Bound states of a tree with four attractive vertices and one lead

The wires are AB, AC, CD, CE, EF of length 1. A half-infinite lead starts at B. A continuous ψ has the energy ∫ψ′² + Σαψ(vertex)², with α = −2 at C and F; α = −1 at A and B; α = 0 at D; α = 1 at E. Count the levels λ = −κ² below the continuum, and bound them.

Bounds on λ and κ are rounded outwards (lower ones down, upper ones up), and for the supersolution κ coth κℓ is rounded down and κ/sinh κℓ up. Percentages and factors come from the printed bounds, and are rounded up.

For given vertex values, named after the vertices, the least energy is approached with ψ linear on the wires and nearly constant on the leads:

A² + C² + D² + 3E² − F² − 2AB − 2AC − 2CD − 2CE − 2EF
= (D − C)² − (F + E)² + 4(E − C/4)² − (1/4)(C + 4A)² + 5(A − B/5)² − (1/5)B².

With three negative squares, there are exactly three negative levels.

Cutting every wire at its midpoint lowers all levels, and forcing ψ = 0 at a vertex's neighbours raises the lowest. Either way, each attractive vertex is left at the centre of a star, whose κ solves one equation.

vertex | cut star | pinned star
A | κ[2 tanh(κ/2)] = 1, κ ≤ 1.044 | unbound: Σ1/ℓ = 2 ≥ 1
B | κ[1 + tanh(κ/2)] = 1, κ ≤ 0.739 | unbound: Σ1/ℓ = 1 ≥ 1
C | κ[3 tanh(κ/2)] = 2, κ ≤ 1.223 | unbound: Σ1/ℓ = 3 ≥ 2
F | κ[tanh(κ/2)] = 2, κ ≤ 2.4 | κ[coth(κ)] = 2, κ ≥ 1.91

So −5.76 ≤ λ₁ ≤ −3.64.

For given vertex values, the least energy plus κ²∫ψ² is a quadratic form. Its matrix Q has the diagonal α + κ×(leads) + Σκ coth κℓ and the off-diagonals −κ/sinh κℓ. At κ = 1.99, (κ coth κℓ, κ/sinh κℓ) is (2.065, 0.555) for ℓ = 1. Rounded down and applied to (1, 1, 2, 1, 6, 52), Q gives

A: 3.130×1 − 0.555×(1 + 2) = 1.465
B: 3.055×1 − 0.555×1 = 2.5
C: 4.195×2 − 0.555×(1 + 1 + 6) = 3.95
D: 2.065×1 − 0.555×2 = 0.955
E: 5.130×6 − 0.555×(2 + 52) = 0.81
F: 0.065×52 − 0.555×6 = 0.05

Such a positive vector with no negative row (a supersolution) makes Q positive semidefinite, so λ₁ ≥ −3.9601. In general Q has one negative pivot for each level below −κ². Take the pivots from A to F.

At κ = 1.985 they are 3.12, 2.95, 4.08, 1.99, 5.04, 0.00011, and at 1.984 the negative one is F's −0.00087, so −3.9403 ≤ λ₁ ≤ −3.9362.
At κ = 0.886 they are 1.50, 0.618, 0.796, 0.276, −0.908, 0.102, and at 0.885 the negative ones are E's −1.1 and F's −0.017, so −0.7850 ≤ λ₂ ≤ −0.7832.
At κ = 0.161 they are 1.02, −0.805, 1.23, 0.203, −0.975, 0.025, and at 0.16 the negative ones are B's −0.81, E's −1.0 and F's −0.011, so −0.02593 ≤ λ₃ ≤ −0.02560.

Against those upper bounds, κ² of the deepest cut stars overstates the binding energies by at most 47%, 91% and a factor of 43, and the supersolution, with κ set just above the numerical ground state's, overstates the first by at most 0.61%.

With R the inverse of the zero-energy form's matrix, changing one α by −1/Rᵥᵥ makes that form singular, and a level passes through zero.

vertex | α | Rᵥᵥ | the count becomes
A | −1 | 0 | 3 for every α
B | −1 | −5 | 2 for α ≥ −4/5
C | −2 | −4 | 2 for α ≥ −7/4
D | 0 | −3 | 2 for α ≥ 1/3
E | 1 | 0 | 3 for every α
F | −2 | −1 | 2 for α ≥ −1